Sharing the kinetic energy among the terms of a Song–Lin-type potential for strangeonium

In the continuum in three dimensions, H = −2∇² + V(r), in GeV and GeV⁻¹, for two quarks of mass 0.5, with V(r) = −0.9/√r + 0.5√r. Bound the lowest level E for ℓ = 0, ℓ = 1 and ℓ = 3 by splitting H into two one-term problems. Errors, in brackets, are relative to the kinetic energy.

Bounds are rounded outwards (lower ones down, upper ones up), and the scaled levels ε are rounded down. Errors come from the printed numbers.

Give each term a share x of T = −2∇². The lowest level of a sum is at least the sum of the lowest levels, which by scaling are 2·0.45^(4/3) ε/x^(1/3) for −0.9/√r and 2·0.25^(4/5) x^(1/5) ε for 0.5√r. Each ε is the level for coefficients of unit size. It depends on λ, where the centrifugal term is (λ² − ¼)/r². Validated node counts bound ε from below. The best shares make ⟨T⟩ equal in the pieces' own ground states. Next, λ²/r² can have its own shares y, so that a piece's kinetic part is proportional to x(−d²/dr² − 1/(4r²)) + yλ²/r², and its own λ is λ√(y/x). The best y make the pieces agree on ⟨1/r²⟩ too. Moments are uncertified, as is a piece's slack, which is its energy in the true state minus its lowest level. Errors are measured from the middle of the true level's interval.

For ℓ = 0, λ = 0.5, and the true level has 0.684736 < E < 0.684737, ⟨T⟩ ≈ 0.357 and ⟨1/r²⟩ ≈ 0.288. With ε = −0.438042 and 1.83339, equal shares give −0.3806 + 1.0530, or E ≥ 0.672 (3.6%), and ⟨T⟩ ≈ 0.254 and 0.421. Shares 0.387 and 0.613 give −0.41456 + 1.09680, or E ≥ 0.6822 (0.71%), with ⟨T⟩ ≈ 0.357 and 0.358, and ⟨1/r²⟩ ≈ 0.317 and 0.272. With both kinds of share:
term | x | y | own λ | ε | level | ⟨1/r²⟩ | share of slack
−0.9/√r | 0.34 | 0.458 | 0.58031 | −0.418399 | −0.41344 | 0.289 | 68%
0.5√r | 0.66 | 0.542 | 0.45310 | 1.80695 | 1.09708 | 0.289 | 32%
This sums to E ≥ 0.6836 (0.32%), so y removes 55% of the error. The radial function exp(−½(r/b)²) has ⟨H⟩ ≈ 3/b² − 0.920489/√b + 0.518526√b. At b = 2.9 that is 0.3567 − 0.5405 + 0.8830, so E ≤ 0.700 (4.3%). The radial function exp(−½(r/b)^1.5) has ⟨H⟩ ≈ 1.69265/b² − 0.812471/√b + 0.59532√b. At b = 2.18 that is 0.356167 − 0.550275 + 0.878979, so E ≤ 0.68488 (0.040%).

For ℓ = 1, λ = 1.5, and the true level has 1.1206842 < E < 1.1206843, ⟨T⟩ ≈ 0.388 and ⟨1/r²⟩ ≈ 0.0573. With ε = −0.286611 and 2.30049, equal shares give −0.2490 + 1.3213, or E ≥ 1.072 (13%), and ⟨T⟩ ≈ 0.166 and 0.529. Shares 0.264 and 0.736 give −0.30813 + 1.42751, or E ≥ 1.1193 (0.36%), with ⟨T⟩ ≈ 0.389 and 0.388, and ⟨1/r²⟩ ≈ 0.0612 and 0.0561. With both kinds of share:
term | x | y | own λ | ε | level | ⟨1/r²⟩
−0.9/√r | 0.2 | 0.296 | 1.8248 | −0.260628 | −0.307367 | 0.0574
0.5√r | 0.8 | 0.704 | 1.4071 | 2.26295 | 1.427825 | 0.0573
This sums to E ≥ 1.12045 (0.060%), so y removes 83% of the error. The radial function r exp(−½(r/b)^1.5) has ⟨H⟩ ≈ 2.429667/b² − 0.6479112/√b + 0.72209727√b. At b = 2.5 that is 0.3887467 − 0.4097750 + 1.1417360, so E ≤ 1.120708 (0.0061%).

For ℓ = 3, λ = 3.5, and the true level has 1.6494232 < E < 1.6494233, ⟨T⟩ ≈ 0.452 and ⟨1/r²⟩ ≈ 0.0151. With ε = −0.184006 and 2.95445, equal shares give −0.159890 + 1.696886, or E ≥ 1.536 (25%), and ⟨T⟩ ≈ 0.107 and 0.679. Shares 0.169 and 0.831 give −0.229535 + 1.878360, or E ≥ 1.64882 (0.13%), with ⟨T⟩ ≈ 0.453 and 0.452, and ⟨1/r²⟩ ≈ 0.0157 and 0.0150. With both kinds of share:
term | x | y | own λ | ε | level | ⟨1/r²⟩
−0.9/√r | 0.12 | 0.18 | 4.2866 | −0.163757 | −0.2289740 | 0.0151
0.5√r | 0.88 | 0.82 | 3.3786 | 2.92077 | 1.8783473 | 0.0151
This sums to E ≥ 1.649373 (0.011%), so y removes 92% of the error. The radial function r³ exp(−½(r/b)^1.5) has ⟨H⟩ ≈ 3.647202/b² − 0.51489917/√b + 0.89175457√b. At b = 2.84 that is 0.4521923 − 0.3055364 + 1.5028115, so E ≤ 1.649468 (0.0099%).